Handy–Bessis bounds for a linear rotor in the potential 15 cos θ + 10 cos²θ, with M = 1

A linear rigid rotor at an angle θ to a field has H = J² + V, with V = 15 cos θ + 10 cos²θ, in units of its rotational constant. Its angular momentum about the field is M = 1, and J is not truncated. Bound the lowest level of this sector, E₀.

Bounds, including derived ones, are rounded outwards (lower ones down, upper ones up). Widths and widening factors come from the printed numbers.

Let z = cos θ, with a prime for d/dz. The lowest state has no node, so μₜ = ∫zᵗ Gψ dz, with G = (1 − z²)^(1/2), are the moments of a positive measure. For a test function Gh, (H − E)Gh = GR with
  R = (z² − 1)h″ + 4zh′ + (10z² + 15z + 2 − E)h.
At E = E₀, ∫GRψ dz = 0. Taking h = zᵗ gives
  10μₜ₊₂ + 15μₜ₊₁ + [(t + 1)(t + 2) − E]μₜ − t(t − 1)μₜ₋₂ = 0
With μ₀ = 1, in terms of E and μ₁,
  μ₂ = −0.2 + 0.1E − 1.5μ₁
  μ₃ = 0.3 − 0.15E + 1.65μ₁ + 0.1Eμ₁
  μ₄ = −0.01 + 0.085E + 0.01E² − 0.675μ₁ − 0.3Eμ₁
  μ₅ = (−234 + 81E − 12E² − 675μ₁ + 166Eμ₁ + 4E²μ₁)/400
  μ₆ = (2670 − 1759E + 94E² + 4E³ + 11025μ₁ + 840Eμ₁ − 180E²μ₁)/4000

Their Hankel matrix must be positive, also when weighted by 1 − z². For instance,
  μ₂ − μ₁² = −0.2 + 0.1E − 1.5μ₁ − μ₁² ≥ 0
  μ₂μ₄ − μ₃² = −0.088 + 0.072E − 0.016E² + 0.001E³ − 0.84μ₁ + 0.3Eμ₁ − 0.015E²μ₁ − 1.71μ₁² + 0.12Eμ₁² − 0.01E²μ₁² ≥ 0
Where that fails, some h has R > 0, which the integral above forbids at E₀. At E = −1.2,
  h = z² − 2z + 1.2
  h′ = 2z − 2
  h″ = 2
  R = 10z⁴ − 5z³ − 4.8z² + 3.6z + 1.84
R is positive for −1 < z < 1, with minimum 0.088 at z ≈ −0.490. As h > 0 too, the local energy E + R/h exceeds E, and E₀ > −1.2 (Barta).
At E = −0.62,
  h = −z⁴ + 0.7z³ + 3.2z² − 5.2z + 2.51
  h′ = −4z³ + 2.1z² + 6.4z − 5.2
  h″ = −12z² + 4.2z + 6.4
  R = −10z⁶ − 8z⁵ + 11.88z⁴ + 10.434z³ − 0.516z² − 0.974z + 0.1762
R is positive for −1 < z < 1, with minimum 0.015 at z ≈ −0.615. Also h > 0, so E₀ > −0.62.
At E = 1,
  h = −z² + 4z − 1.4
  h′ = −2z + 4
  h″ = −2
  R = −10z⁴ + 25z³ + 35z² − z + 0.6
R is positive for −1 < z < 1, with minimum 0.59 at z ≈ 0.0141. Here h changes sign at z ≈ 0.388. Kept only where h < 0, so that hR < 0, the test function is a trial state of energy below E, so E₀ < 1.
At E = −0.56,
  h = z⁴ − 0.4z³ − 2.66z² + 4.38z − 2.048
  h′ = 4z³ − 1.2z² − 5.32z + 4.38
  h″ = 12z² − 2.4z − 5.32
  R = 10z⁶ + 11z⁵ − 2.04z⁴ − 4.324z³ − 0.1896z² + 0.4128z + 0.07712
R is positive for −1 < z < 1, with minimum 0.0090 at z ≈ −0.751. Here h changes sign at z ≈ 0.829, so E₀ < −0.56.
The table has the best bounds found as more moments are used, each with an exactly checked h. Diagonalization guides the search for E. The interval's width is relative to the first excitation energy in this sector, E₁ − E₀ ≈ 8.30.

moments up to | matrix size | E₀ | width | seconds
z² | 2 | [−3.7, 27.2] | 3.7 | 0.02
z⁴ | 3 | [−1.01, 0.7] | 0.21 | 0.02
z⁶ | 4 | [−0.607, −0.563] | 0.0053 | 0.03
z⁸ | 5 | [−0.5795, −0.5745] | 6.0×10⁻⁴ | 0.03
z¹⁰ | 6 | [−0.57760, −0.57739] | 2.5×10⁻⁵ | 0.03
z¹² | 7 | [−0.5774928, −0.5774884] | 5.3×10⁻⁷ | 0.04
z¹⁴ | 8 | [−0.57749068, −0.57749061] | 8.4×10⁻⁹ | 0.04

With moments up to z⁶: leaving out the matrix weighted by 1 − z² widens the interval to [−0.83, −0.563], by a factor of 6.1.

E₀ is concave in the coefficient of z² in V, with slope ⟨z²⟩. The same method gives E₀ ≥ −0.9107476 at 9 and E₀ ≥ −0.2575624 at 11. The chords to E₀ ≤ −0.57749061 at 10 put ⟨z²⟩ in [0.319, 0.334], and diagonalization gives 0.327.

Perturbation theory about the free rotor multiplies its lowest state by 1 + h₁ + h₂ + …, with
  h₁ = −3.75z − z²
  h₂ = (2100z + 4917z² + 2450z³ + 300z⁴)/840
Its partial sums, of the terms as rounded, compare with the best bounds on E₀ as follows.

order | energy term | sum | (sum − nearer bound)/(E₁ − E₀)
0 and 1 | 4 | 4.00 | 0.55
2 | −1639/140 ≈ −11.71 | −7.71 | −0.86
3 | 877/75 ≈ 11.69 | 3.98 | 0.55
4 | ≈ 8.72 | 12.70 | 1.6
5 | ≈ −51.85 | −39.15 | −4.6
6 | ≈ 35.93 | −3.22 | −0.32

Let E* be the lowest level for M = 2. With test functions (1 − z²) h,
  R = (z² − 1)h″ + 6zh′ + (10z² + 15z + 6 − E)h
  10μₜ₊₂ + 15μₜ₊₁ + [(t + 2)(t + 3) − E]μₜ − t(t − 1)μₜ₋₂ = 0
  μ₂ = −0.6 + 0.1E − 1.5μ₁
  μ₃ = 0.9 − 0.15E + 1.05μ₁ + 0.1Eμ₁
  μ₄ = 0.05 − 0.035E + 0.01E² + 1.425μ₁ − 0.3Eμ₁
At E = 3.8,
  h = z² − 2z + 1.2
  h′ = 2z − 2
  h″ = 2
  R = 10z⁴ − 5z³ − 1.8z² + 1.6z + 0.64
R is positive for −1 < z < 1, with minimum 0.21 at z ≈ −0.315. Also h > 0, so E* > 3.8.
At E = 4.326,
  h = z⁴ − 0.8z³ − 2.9z² + 6.14z − 3.443
  h′ = 4z³ − 2.4z² − 5.8z + 6.14
  h″ = 12z² − 4.8z − 5.8
  R = 10z⁶ + 7z⁵ − 3.326z⁴ − 2.6392z³ + 0.2154z² + 0.27336z + 0.036418
R is positive for −1 < z < 1, with minimum 0.0045 at z ≈ −0.210. Here h < 0, so the local energy E + R/h is below E, and E* < 4.326.
Moments up to z¹⁴ put E* in [4.31551055, 4.31551058], and E* − E₀ in [4.89300116, 4.89300126].